A Delsarte–Yudin test of orthogonal simplices with 5, 6 and 6 vertices as a ground state of 1/r on S¹³

N = 17 classical particles lie on the unit sphere in ℝ¹⁴, and r is the chord between two. The energy E sums 1/r over all 136 pairs, and E₀ is its minimum. The candidate is the vertices of regular simplices of 5, 6 and 6 points, centred at 0 in mutually orthogonal subspaces.

Bounds are rounded outwards (lower ones down, upper ones up). Unlike other decimals, differences from a bound (also as percentages) use its printed value, and shares of the slack are rounded so that they add up.

The simplices contain 10 pairs with inner product −1/4 and 30 pairs with inner product −1/5, and the other 96 pairs are orthogonal.

With t = x·y = 1 − r²/2, a pair has f(t) = 1/(2 − 2t)^(1/2). The zonal polynomials of S¹³ are P₁ = t, P₂ = (14t² − 1)/13, P₃ = (16t³ − 3t)/13, P₄ = (96t⁴ − 32t² + 1)/65, P₅ = (24t⁵ − 12t³ + t)/13, … Decimals are calculated from unrounded values, and then rounded.
t | partners n (mean) | f | P₂ | P₃ | P₄ | P₅
−1/4 | 20/17 | 0.6324555 | −1/104 | 1/26 | −1/104 | −11/1664
−1/5 | 60/17 | 0.6454972 | −11/325 | 59/1625 | −79/40625 | −349/40625
0 | 192/17 | 0.7071068 | −1/13 | 0 | 1/65 | 0
So E/N = ½ Σ n f = 5.504219. The candidate's structure factors S_k = 1 + Σ n P_k are S₁ = 0, S₂ = 1/2210, S₃ = 6483/5525, S₄ = 319229/276250, S₅ = 0.96190, so it's a 1-design. Any configuration's S_k are sums of squares, and for h = Σ c_k P_k,
2E/N = 17c₀ − h(1) + Σ n (f − h) + Σ_(k≥1) c_k S_k.
A bound needs h ≤ f and c₁, c₂, … ≥ 0.

Interpolating f at its own −1/4, −1/4, −1/5, −1/5, 0, 0 gives Newton coefficients 0.6324555, 0.2529822, 0.1570327, 0.1086785, 0.09306892, 0.08259227, and h = 0.7282757 + 0.3986222 P₁ + 0.2978656 P₂ + 0.2102107 P₃ + 0.1133451 P₄ + 0.04473748 P₅. It proves E₀/N ≥ 5.2938, and misses the candidate by (c₂S₂ + c₃S₃ + c₄S₄ + c₅S₅)/2 ≈ 0.210.

In an ideal 2-design, the 16 partners would have Σt = −1, Σt² = 3/14. Radau quadrature puts them at −1 and the root of 210t + 11, that is at −1, −0.0524, with weights 0.17, 15.83. Let h touch f nearby. The divided differences of f at −1, −1/15, −1/15 are
order 0: 0.5, 0.6846532, 0.6846532
order 1: 0.1978427, 0.3209312
order 2: 0.1318805
Newton's products expand as
t + 1 = 1 + P₁
(t + 1)(t + 1/15) = 29/210 + (16/15) P₁ + (13/14) P₂
So h = 0.7160548 + 0.3385153 P₁ + 0.1224605 P₂. The slack f − h = (t + 1)(t + 1/15)² f⁽³⁾(ξ)/6 is nonnegative, like every derivative of f. Hence E₀/N ≥ (17c₀ − h(1))/2 ≈ (17 × 0.7160548 − 1.177031)/2, and
5.49795 ≤ E₀/N ≤ 5.50422.

These bounds differ by 0.00627, which is 1.9% of the 0.332 saved over random positions. Of the slack, 20.7% comes from t = −1/4, 36.3% from t = −1/5, 42.5% from t = 0 and 0.5% from S₂. The best of 100 numerical descents has the candidate's energy, to 0.01% of the gap, so its optimality is left open here.

Lower degrees give 5.487 (degree 1, contacts at −0.063).